Closed-form bounds for an acyclic C₁₄H₁₆ non-Kekulé diradical in the Hubbard model

The molecule is C₁₄H₁₆, with the SMILES [CH2]C=CC(C=CC(=C)C([CH2])=C)=CC=C. Its 14 carbons, numbered in that order, have one π orbital each, and the 13 bonds are 1–2–…–8, 9–10, 12–13–14, 4–12, 7–9 and 9–11. The Hamiltonian is H = −t Σ hᵢⱼ + U Σ nᵢ↑nᵢ↓, where hᵢⱼ = Σσ (c†ᵢσ cⱼσ + h.c.) hops along a bond. Here t = 1 and U = 2.4, so energies are in units of t.

We bracket E₀, the lowest energy of this finite lattice model with 14 π electrons, from the bond graph and its spectrum. Working figures are rounded, while bounds come from interval arithmetic.

Bounds are rounded outwards (lower ones down, upper ones up), and working figures to the nearest. Gaps and percentages come from the printed bounds, and a percentage after “at least” is rounded down.

The graph is bipartite, with the eight atoms 1, 3, 5, 7, 10, 11, 12 and 14 on one sublattice and six on the other, so by Lieb's theorem the ground state has spin 1. Its adjacency matrix A has two zero eigenvalues, and the others are ±x, where y = x² solves y⁶ − 13y⁵ + 63y⁴ − 142y³ + 152y² − 68y + 8 = 0. So x = 2.152, 1.945, 1.414, 1.268, 0.896 and 0.421. Dropping the repulsion gives E₀ ≥ −2Σx ≥ −16.192.

Langer and Mattis's bound splits H − 8.4 by spin, into two copies of Tσ + 0.6Σsᵢ(nᵢσ − ½), where Tσ is one spin's hopping and sᵢ = 2nᵢ,−σ − 1 = ±1 is conserved. With s the diagonal matrix of those signs, each is at least −½tr√(A² + 0.36 − 0.6(As + sA)). Changing sign on one sublattice reverses only the last term, so by concavity it can be dropped:
E₀ ≥ 8.4 − tr√(A² + 0.36) ≈ 8.4 − 2(2.234 + 2.035 + 1.536 + 1.403 + 1.078 + 0.733) − 2×0.6 = −10.838, and the certified bound is E₀ ≥ −10.839.

Counting closed walks avoids the eigenvalues. From tr A² = 26, Jensen's inequality gives E₀ ≥ 8.4 − 14√(13/7 + 0.36) ≥ −12.447. The graph has 13 bonds, 15 two-bond paths, 15 three-bond paths and three three-armed stars, so tr A⁴ = 2×13 + 4×15 = 86 and tr A⁶ = 2×13 + 12×15 + 6×15 + 12×3 = 332. The Gauss rule with these moments of y = x² has nodes at the roots of 44y² − 201y + 103, 0.588 and 3.980, with weights 8.762 and 5.238. It can only overestimate √(y + 0.36), whose fourth derivative is negative, so E₀ ≥ −11.044, which recovers 87% of the 1.608 that Jensen lost.

For upper bounds, let the two spins fill the negative levels of −A with opposite staggered potentials ±Δ. At Δ = 0.7, with ω = √(x² + Δ²), each eigenvalue ±x contributes −x²/ω to the hopping energy and Δ/ω to the total staggered moment.

x | eigenvalues | ω | x²/ω | Δ/ω
2.152 | 2 | 2.263 | 2.046 | 0.309
1.945 | 2 | 2.067 | 1.830 | 0.339
1.414 | 2 | 1.578 | 1.267 | 0.444
1.268 | 2 | 1.448 | 1.110 | 0.483
0.896 | 2 | 1.137 | 0.706 | 0.616
0.421 | 2 | 0.817 | 0.217 | 0.857
0.000 | 2 | 0.700 | 0.000 | 1.000

The hopping energy is −14.352, and the moment per atom is m = 0.5783. Each atom's double occupancy is (1 − mᵢ²)/4, and uneven moments only lower the total, so this spin-density wave's repulsion is at most 8.4(1 − m²) ≈ 5.591, and E₀ ≤ −8.761. A self-consistent unrestricted determinant reaches −8.890, with |n↑ − n↓| = 0.75 (10, 11), 0.71 (8), 0.68 (1, 14), 0.54 (3, 12), 0.50 (5, 6), 0.44 (2, 13), 0.40 (7), 0.39 (9) and 0.38 (4) on the atoms in brackets.

A product of singlets puts the two-electron ground state on 2–3, 4–12, 5–6, 7–8, 9–11 and 13–14 (1.2 − √5.44 = −1.1324 each), and leaves one electron on each of atoms 1 and 10. The other seven bonds average to zero, so E₀ ≤ −6.794.

With the unrestricted determinant, −10.839 ≤ E₀ ≤ −8.890, a gap of 22% of that state's binding energy from separate atoms. A matrix-product state of bond dimension 200 reaches −9.898, so at least 51% of that gap is on the upper side. Redoing the closed-form constructions at other U gives:

U | E₀ ≥ | ≤ spin-density wave | ≤ product of singlets | gap to the best of these
0.5 | −14.784 | −14.486 | −10.593 | 2.1%
1 | −13.551 | −12.812 | −9.369 | 5.8%
2 | −11.520 | −9.770 | −7.416 | 18%
4 | −8.669 | −5.969 | −4.970 | 45%
8 | −5.561 | −3.178 | −2.832 | 75%
16 | −3.100 | −1.615 | −1.477 | 92%